Moment hierarchy for the mixed-spin (1/2, 2) Heisenberg model on a modulated kagome lattice, J = (−1, 1, 1, 0.5)

Spins 1/2 (A and B sites) and 2 (C sites) sit on an infinite kagome lattice with a periodic pattern of couplings. Its 2D cell has twelve sites (A1 to A6, B1 to B3, C1 to C3), and A3(1,−1) is A3 shifted by (1,−1) cells. Each cell's 24 bonds form four symmetry classes:
class 1, J₁ = −1: A1–B2, A2–B1, A3–B1, A4–B3, A5–B2, A6–B3 (making three-site paths)
class 2, J₂ = 1: A1–A3(1,−1), A1–A6(0,−1), A2–A4(0,−1), A2–A5(−1,0), A3–A6(−1,0), A4–A5(−1,1) (making triangles)
class 3, J₃ = 1: B1–C1, B1–C3, B2–C1, B2–C2, B3–C2, B3–C3 (making hexagons)
class 4, J₄ = 0.5: A1–C1, A2–C1, A3–C3, A4–C3, A5–C2, A6–C2 (making three-site paths)
H = Σ J Sᵢ·Sⱼ counts each bond once, with ħ = 1. Bound the ground-state energy per site, e.

Bounds and proved ranges are rounded outwards (lower ends down, upper ends up). Gaps and percentages come from the printed numbers.

Let c₁, c₂, c₃, c₄ be the means of ⟨S·S⟩ over each class. Then e = −0.5 c₁ + 0.5 c₂ + 0.5 c₃ + 0.25 c₄. Adding angular momenta shows −c₁ ≥ −1/4 on a bond, 2c₃ ≥ −5/2 on a two-arm star (B1, C1, C3) and 2c₂ + c₄ ≥ −2 on a three-arm star (A1, A6(0,−1), A3(1,−1), C1). Multiplying by 0.5, 0.25 and 0.25 and summing gives e ≥ −1.2500.

Any state bounds e from above. These repeat a unit along the given cell vectors, perhaps with commuting or disjoint gates on top, so that interval arithmetic can evaluate them on the infinite lattice.
optimized unit | repeated by | e ≤
24 unentangled spins | (1,0) (1,−2) | −0.9166
24 spins with 48 commuting gates exp(−iθSᶻSᶻ), one a bond, in local axes | (1,0) (1,−2) | −1.0765
two 12-site clusters | (1,0) (1,−2) | −1.0581
two 12-site clusters joined by six 3-site gates | (1,0) (1,−2) | −1.1089

The matrix ⟨P†Q⟩ over any list of operators is positive semidefinite in every state. A ground state averaged over symmetries keeps its energy, so entries can be equated under translations and 6 point operations, and many vanish or coincide by spin symmetries and time reversal. Optimizing over the remaining entries, or moments, is a semidefinite program, whose dual certificate is verified in interval arithmetic. Lists are centred on A1, B1 and C1, with 1 included, and reach is the sum of an operator's sites' distances from the centre, in bonds. For example, with A1, B2, A6(0,−1) as sites 0 to 2, the matrix's real part, summed over components, includes
P \ Q | S₀ | S₁ | S₂ | iS₀×S₁ | iS₀×S₂
S₀ | 3/4 | c₁ | c₂ | −c₁ | −c₂
S₁ | c₁ | 3/4 | ⟨S₁·S₂⟩ | c₁ | 0
S₂ | c₂ | ⟨S₁·S₂⟩ | 3/4 | 0 | c₂
iS₀×S₁ | −c₁ | c₁ | 0 | 3/8 − (1/2)c₁ | (1/2)⟨S₁·S₂⟩
iS₀×S₂ | −c₂ | 0 | c₂ | (1/2)⟨S₁·S₂⟩ | 3/8 − (1/2)c₂

rung | operators added (how many at each centre) | moments | e ≥ | relative gap to −1.1089 | uncertified c₁, c₂, c₃, c₄ | seconds
1 | Sᵢ to reach 1 (5+5+5) | 14 | −2.1535 | 94% | 0.750, −0.375, −2.121, −2.121 | <0.1
2 | Sᵢ to reach 3 (27+27+27) | 101 | −2.1535 | 94% | 0.750, −0.375, −2.121, −2.121 | <0.1
3 | Sᵢ·Sⱼ on bonds to reach 4 (18+18+18) | 209 | −1.2878 | 16% | 0.244, −0.250, −1.347, −1.470 | <0.1
4 | Sᵢ×Sⱼ on bonds to reach 4 (18+18+18) | 417 | −1.1757 | 6.0% | 0.232, −0.202, −1.255, −1.323 | 0.1
5 | rank-2 SᵢSⱼ on bonds to reach 4 (18+18+18) | 417 | −1.1757 | 6.0% | 0.232, −0.202, −1.255, −1.323 | 0.1
6 | products of spins two steps apart to reach 2 (36+36+36) | 920 | −1.1541 | 4.1% | 0.232, −0.184, −1.221, −1.342 | 0.4
7 | three-spin products to reach 2 (24+24+24) | 1142 | −1.1495 | 3.7% | 0.232, −0.176, −1.220, −1.342 | 0.7
8 | Sᵢ to reach 5 (67+67+67); Sᵢ×Sⱼ on bonds to reach 6 (44+44+44); products of spins two steps apart to reach 3 (60+60+60); three-spin products to reach 3 (56+56+56) | 4469 | −1.1437 | 3.1% | 0.231, −0.172, −1.218, −1.333 | 24
Rank 2 is the symmetric traceless part of the tensor product, and pairs two steps apart get all three products. Three-spin products live on connected triples, as Sᵢ(Sⱼ·Sₖ) and Sᵢ·(Sⱼ×Sₖ). The levels of a two-arm star require 2c₃ ≥ −2.5, but rungs 1, 2, 3, 4 and 5 have −4.242, −4.242, −2.694, −2.510 and −2.510. Rung 6 has −2.442.

Starting from rung 7's −1.1495, each group of operators is either dropped or extended by one shell, and the extensions' gains were used to choose rung 8:
operators | e ≥ if dropped | next reach (how many) | moments | e ≥ if extended
Sᵢ | −1.1662 | 4 (45+45+45) | 1728 | −1.1480
Sᵢ·Sⱼ on bonds | −1.1516 | 5 (34+34+34) | 1436 | −1.1494
Sᵢ×Sⱼ on bonds | −1.1604 | 5 (34+34+34) | 1730 | −1.1472
rank-2 SᵢSⱼ on bonds | −1.1495 | 5 (34+34+34) | 2024 | −1.1495
products of spins two steps apart | −1.1589 | 3 (60+60+60) | 1706 | −1.1487
three-spin products | −1.1541 | 3 (56+56+56) | 1530 | −1.1478
Dropping Sᵢ costs most, 0.0167 or 41% of that rung's gap. Of the extensions that were run, that of Sᵢ×Sⱼ on bonds gains most, 0.0023 or 5.7% of that rung's gap. Adding Sᵢ·Sⱼ on bonds gained 0.8657 at first, but only 0.0021 of that is lost by dropping them now.

Rung 8 raises the −1.2500 worked out above to −1.1437, with a separate certificate that isn't printed. So −1.1437 ≤ e ≤ −1.1089, which is 0.1923 to 0.2271 below the unentangled state's −0.9166. Diagonalizing 12 sites with periods (1,0) (0,1) gives an uncertified −1.0055, which the upper bound rules out for the infinite lattice. Minimizing and maximizing a mean under rung 7 and e ≤ −1.1089 bounds it too.
symmetry-averaged mean | rung 8, uncertified | best trial state | proved range
c₁ | 0.231 | 0.220 | ≥ 0.172
c₂ | −0.172 | −0.138 | −0.240 to −0.058
c₃ | −1.218 | −1.203 | not run
c₄ | −1.333 | −1.313 | −1.481 to −1.062
S·S on A1–A2 (2 steps) | 0.232 | not run | ≥ 0.064
S·S on A1–A5 (2 steps) | 0.199 | not run | ≥ −0.017
S·S on A1–A4(0,−1) (3 steps) | −0.103 | not run | −0.322 to 0.137
S·S on A1–B3 (3 steps) | 0.191 | not run | not run
S·S on A1–A4 (4 steps) | 0.195 | not run | not run

At other values of J₄, rung 7 and a state with commuting gates, its repeating unit and angles chosen afresh for each row, give these bounds, beside the rung's uncertified means:
J₄ | e ≥ | e ≤ | relative gap | c₁ | c₂ | c₃ | c₄ | S·S on A1–A2
−0.1 | −0.7982 | −0.7700 | 3.7% | 0.20 | −0.24 | −1.23 | −0.78 | 0.16
0.1 | −0.8975 | −0.8533 | 5.2% | 0.22 | −0.22 | −1.24 | −1.13 | 0.20
0.3 | −1.0186 | −0.9594 | 6.2% | 0.23 | −0.20 | −1.23 | −1.27 | 0.22
0.7 | −1.2860 | −1.1997 | 7.2% | 0.23 | −0.16 | −1.21 | −1.38 | 0.24
0.9 | −1.4259 | −1.3265 | 7.5% | 0.23 | −0.15 | −1.21 | −1.41 | 0.24
1.3 | −1.7118 | −1.5863 | 7.9% | 0.22 | −0.13 | −1.20 | −1.44 | 0.25